Quantum free energy of a double well coupled to two oscillators at T = 1/2

With ħ and Boltzmann's constant 1, H = (p_x² + p_y² + p_z²)/2 + V on the whole of space, and V = −2x² + (1/2)(−x + y)² + (9/2)(−(1/2)x + z)² + (1/4)x⁴. Bound F = −T ln Z, where Z = tr e^(−H/T).

Bounds are rounded outwards (lower ones down, upper ones up), and the gaps between them come from the printed numbers, unless stated otherwise.

Expanded, V = (1/4)x⁴ − (3/8)x² − xy − (9/2)xz + (1/2)y² + (9/2)z².

Take a Gaussian state centred at (93/50, 93/50, 93/100) with covariances [9/50, 2/25, 1/20; 2/25, 73/100, 1/25; 1/20, 1/25, 19/100] in position and [27/17, −2/17, −6/17; −2/17, 11/17, 0; −6/17, 0, 25/17] in momentum. By Wick, ⟨x⁴⟩ ≈ 15.8024, ⟨x²⟩ ≈ 3.6396, ⟨xy⟩ ≈ 3.5396, ⟨xz⟩ ≈ 1.7798, ⟨y²⟩ ≈ 4.1896 and ⟨z²⟩ ≈ 1.0549, so ⟨H⟩ ≈ 1.8529 + 3.9506 − 1.3649 − 3.5396 − 8.0091 + 2.0948 + 4.7471 ≈ −0.2682. The covariances' product has eigenvalues (n + ½)² = 0.25121, 0.26223, 0.47009, and those Bose occupations give the entropy S = Σ[(n + 1)ln(n + 1) − n ln n] ≈ 0.5893. Any state has ⟨H⟩ − TS ≥ F (Gibbs–Bogoliubov), so F ≤ −0.5628.

Oscillator states |n,m,l⟩ of frequencies 16/5, 1 and 3 about (−28/15, −28/15, −14/15) have ⟨H⟩ ≈ 0.03662n² + 3.153n + m + 3l − 0.3572, whose lowest values are −0.357, 0.643, 1.643, 2.643, 2.643, 2.832, 3.643. By Peierls's inequality their Boltzmann factors sum to at most Z, so all those with n, m, l ≤ 9 together give F ≤ −0.4319.

From below, V = (95/56)x² − xy − (9/2)xz + (1/2)y² + (9/2)z² − 841/196 + P with P = (1/4)(x² − 29/7)² ≥ 0. Dropping P lowers every level, and leaves a harmonic well with floor −841/196, Hessian [95/28, −1, −9/2; −1, 1, 0; −9/2, 0, 9] and ω² = 0.061645, 1.810348, 11.520865. The floor plus Σ T ln(2 sinh(ω/2T)), about −4.29082 − 0.34489 + 0.63763 + 1.69656, gives F ≥ −2.3016.

Another split, picked for its gap in a larger basis, is V = (17/8)x² − xy − (9/2)xz + (1/2)y² + (9/2)z² − 25/4 + P with P = (1/4)(x² − 5)². Now keep P, and let Π project on the harmonic well's states of few quanta. The levels of ΠHΠ bound F from above. Replacing P by the smaller PΠ(ΠPΠ)⁻¹ΠP (Bazley–Fox) bounds it from below, and changes only finitely many harmonic levels, so the rest sum exactly. Gaps are relative to the estimated mean energy above V's minimum, Δ ≈ 3.72.
quanta | states | F ≥ | F ≤ | gap/Δ | time
1 | 4 | −2.626 | 1.050 | 99% | 0.01 s
2 | 10 | −2.103 | 0.207 | 62% | 0.02 s
3 | 20 | −1.642 | −0.368 | 34% | 0.03 s
4 | 35 | −1.297 | −0.667 | 17% | 0.04 s
6 | 84 | −1.031 | −0.813 | 5.9% | 0.1 s
8 | 165 | −0.957 | −0.894 | 1.7% | 0.4 s
11 | 364 | −0.936 | −0.922 | 0.38% | 1 s
14 | 680 | −0.9317 | −0.9291 | 0.070% | 5 s
With 364 states the first levels lie in [−0.491, −0.484], [−0.490, −0.482], [0.40, 0.45], [0.42, 0.45], [1.28, 1.34], [1.31, 1.38], [1.63, 1.68]. With the first split, 84 states would leave an unrounded gap of 24% of Δ. That split's harmonic bound beats the first row's lower bound.

These are the bounds on F over a range of temperatures, with each simple method's parameters chosen anew.
T | harmonic: F ≥ | 680 states | Gaussian: F ≤ | Peierls: F ≤
1 | −3.589 | [−1.866, −1.850] | −1.105 | −0.898
1/2 | −2.302 | [−0.932, −0.929] | −0.562 | −0.431
1/4 | −1.863 | [−0.669, −0.667] | −0.474 | −0.361
1/8 | −1.706 | [−0.576, −0.574] | −0.471 | −0.357